A local average in the hard-core lattice gas on the bilayer trellis lattice

The infinite bilayer trellis lattice has sites A, B, C and D in each cell (x,y). The bonds are A–A(1,0), A–B, A–C, A–C(−1,0), A–C(0,−1), B–B(1,0), B–D, B–D(−1,0), B–D(0,−1), C–C(1,0), C–D, D–D(1,0) and their translates, where a bare letter means cell 0. Each site holds n = 0 or 1 particles. The Boltzmann weight has a factor (1 − nᵢnⱼ) for each bond and (1/3)^nᵢ for each site. Bound ⟨nᵢ⟩ on site A, averaged over the lattice's symmetries, in any periodic Gibbs state.

Bounds are rounded outwards (lower ones down, upper ones up), and the gaps between them come from the printed numbers.

Averaging over lattice symmetries keeps a state Gibbs. In a Gibbs state any finite set of free sites has Boltzmann probabilities given its boundary (the Dobrushin–Lanford–Ruelle equations), but the boundary's distribution is unknown. So any quantity's average lies between its least and greatest conditional mean, and terms that average to zero by symmetry may be added to it first. The tables give these conditional means, with one boundary state for each distinct row of means, and in each ⟨X⟩ is the wanted average. Boundary states that break an exclusion, or leave the free sites no allowed state, cannot occur and are left out.

Let site 0 = A be free, with the boundary 1 = A(1,0), 2 = A(−1,0), 3 = B, 4 = C, 5 = C(−1,0), 6 = C(0,−1). Take X = n₀, Y = (n₁ + n₂ + n₃ + n₄ + n₅ + n₆)/6 and V = (n₄ + n₅)/2. By symmetry ⟨X⟩ = ⟨Y⟩ and ⟨X⟩ = ⟨V⟩.
boundary | odds 0:1 | X | Y | V | X − (3/5)(X − Y) | X − (1/3)(X − V)
000000 | 3:1 | 1/4 | 0 | 0 | 1/10 | 1/6
000001 | 1:0 | 0 | 1/6 | 0 | 1/10 | 0
000010 | 1:0 | 0 | 1/6 | 1/2 | 1/10 | 1/6
000011 | 1:0 | 0 | 1/3 | 1/2 | 0.200 | 1/6
001001 | 1:0 | 0 | 1/3 | 0 | 0.200 | 0
001011 | 1:0 | 0 | 1/2 | 1/2 | 0.300 | 1/6
011001 | 1:0 | 0 | 1/2 | 0 | 0.300 | 0
011101 | 1:0 | 0 | 2/3 | 1/2 | 0.400 | 1/6
111001 | 1:0 | 0 | 2/3 | 0 | 0.400 | 0
X − (3/5)(X − Y) is least at 000000, 000001 and 000010, so ⟨X⟩ ≥ 1/10. X − (1/3)(X − V) is greatest at 000000, 000010 and three other rows, so ⟨X⟩ ≤ 1/6.

Let sites 0 = C(−1,0) and 1 = A be free, with the boundary 2 = A(−1,0), 3 = A(−1,1), 4 = C, 5 = C(−2,0), 6 = D(−1,0), 7 = A(1,0), 8 = B, 9 = C(0,−1). Take X = (n₀ + n₁)/2, Y = (n₂ + n₃ + n₄ + n₅ + n₆ + n₇ + n₈ + n₉)/8, V = (n₂ + n₄)/2 and W = (n₅ + n₇)/2. By symmetry ⟨X⟩ = ⟨Y⟩, ⟨X⟩ = ⟨V⟩ and ⟨X⟩ = ⟨W⟩.
boundary | odds 00:01:10 | X | Y | V | W | X − (2/5)(X − Y) − (1/10)(X − V) | X − (4/27)(X − V) − (1/9)(X − W)
00000000 | 3:1:1 | 1/5 | 0 | 0 | 0 | 1/10 | 4/27
00000001 | 3:0:1 | 1/8 | 1/8 | 0 | 0 | 0.113 | 0.093
00000011 | 3:0:1 | 1/8 | 1/4 | 0 | 0 | 0.163 | 0.093
00000100 | 3:0:1 | 1/8 | 1/8 | 0 | 1/2 | 0.113 | 4/27
00000101 | 3:0:1 | 1/8 | 1/4 | 0 | 1/2 | 0.163 | 4/27
00000111 | 3:0:1 | 1/8 | 3/8 | 0 | 1/2 | 0.213 | 4/27
00001001 | 1:0:0 | 0 | 1/4 | 0 | 0 | 1/10 | 0
00001100 | 1:0:0 | 0 | 1/4 | 0 | 1/2 | 1/10 | 0.056
00001101 | 1:0:0 | 0 | 3/8 | 0 | 1/2 | 0.150 | 0.056
00010100 | 1:0:0 | 0 | 1/4 | 0 | 1 | 1/10 | 0.111
00010101 | 1:0:0 | 0 | 3/8 | 0 | 1 | 0.150 | 0.111
00010111 | 1:0:0 | 0 | 1/2 | 0 | 1 | 0.200 | 0.111
00100000 | 1:0:0 | 0 | 1/8 | 1/2 | 0 | 1/10 | 0.074
00100001 | 1:0:0 | 0 | 1/4 | 1/2 | 0 | 0.150 | 0.074
00100011 | 1:0:0 | 0 | 3/8 | 1/2 | 0 | 0.200 | 0.074
00110000 | 1:0:0 | 0 | 1/4 | 1/2 | 1/2 | 0.150 | 0.130
00110001 | 1:0:0 | 0 | 3/8 | 1/2 | 1/2 | 0.200 | 0.130
00110011 | 1:0:0 | 0 | 1/2 | 1/2 | 1/2 | 0.250 | 0.130
01000011 | 1:0:0 | 0 | 3/8 | 0 | 0 | 0.150 | 0
01000111 | 1:0:0 | 0 | 1/2 | 0 | 1/2 | 0.200 | 0.056
01010111 | 1:0:0 | 0 | 5/8 | 0 | 1 | 0.250 | 0.111
01100011 | 1:0:0 | 0 | 1/2 | 1/2 | 0 | 0.250 | 0.074
01110011 | 1:0:0 | 0 | 5/8 | 1/2 | 1/2 | 0.300 | 0.130
10100000 | 1:0:0 | 0 | 1/4 | 1 | 0 | 0.200 | 4/27
10100001 | 1:0:0 | 0 | 3/8 | 1 | 0 | 0.250 | 4/27
10100011 | 1:0:0 | 0 | 1/2 | 1 | 0 | 0.300 | 4/27
11100011 | 1:0:0 | 0 | 5/8 | 1 | 0 | 0.350 | 4/27
X − (2/5)(X − Y) − (1/10)(X − V) is least at 00000000, 00001001 and three other rows, so ⟨X⟩ ≥ 1/10. X − (4/27)(X − V) − (1/9)(X − W) is greatest at 00000000, 00000100 and six other rows, so ⟨X⟩ ≤ 4/27.

Using every such identity gives a linear program for the boundary states' probabilities. Each row below adds one set of free sites, which replaces any that it contains. Gaps are relative to |⟨nᵢ⟩|, which is 0.119 at the last row's midpoint.
region added | unknowns | ⟨nᵢ⟩ ≥ | ⟨nᵢ⟩ ≤ | gap | time
each single site | 20 | 0.100 | 0.167 | 56% | 0.01 s
C(−1,0), A | 57 | 0.100 | 0.143 | 36% | 0.01 s
A, A(1,0) | 118 | 0.100 | 0.129 | 24% | 0.04 s
A, B | 153 | 0.100 | 0.124 | 20% | 0.07 s
A, C, A(1,0) | 149 | 0.100 | 0.124 | 20% | 0.05 s
C(−1,0), A, A(1,0) | 599 | 0.110 | 0.124 | 12% | 0.6 s
C(−1,0), D(−1,0), A, B | 685 | 0.110 | 0.123 | 11% | 0.9 s
C(−1,0), A, B, C, A(1,0) | 1,066 | 0.1155 | 0.1222 | 5.6% | 3 s
A, B, C, D, A(1,0), B(1,0) | 1,213 | 0.1155 | 0.1222 | 5.6% | 6 s

In row 6, the range is [0.000, 0.251] from one region and its own symmetries alone, [0.102, 0.136] with identities between single sites and [0.108, 0.125] with some of those between pairs. With the weight (1/3)^(nᵢ) changed to w^(nᵢ), row 6 gives [0.069, 0.072] at w = 1/8, [0.088, 0.095] at w = 1/5, [0.127, 0.149] at w = 1/2 and [0.138, 0.167] at w = 2/3.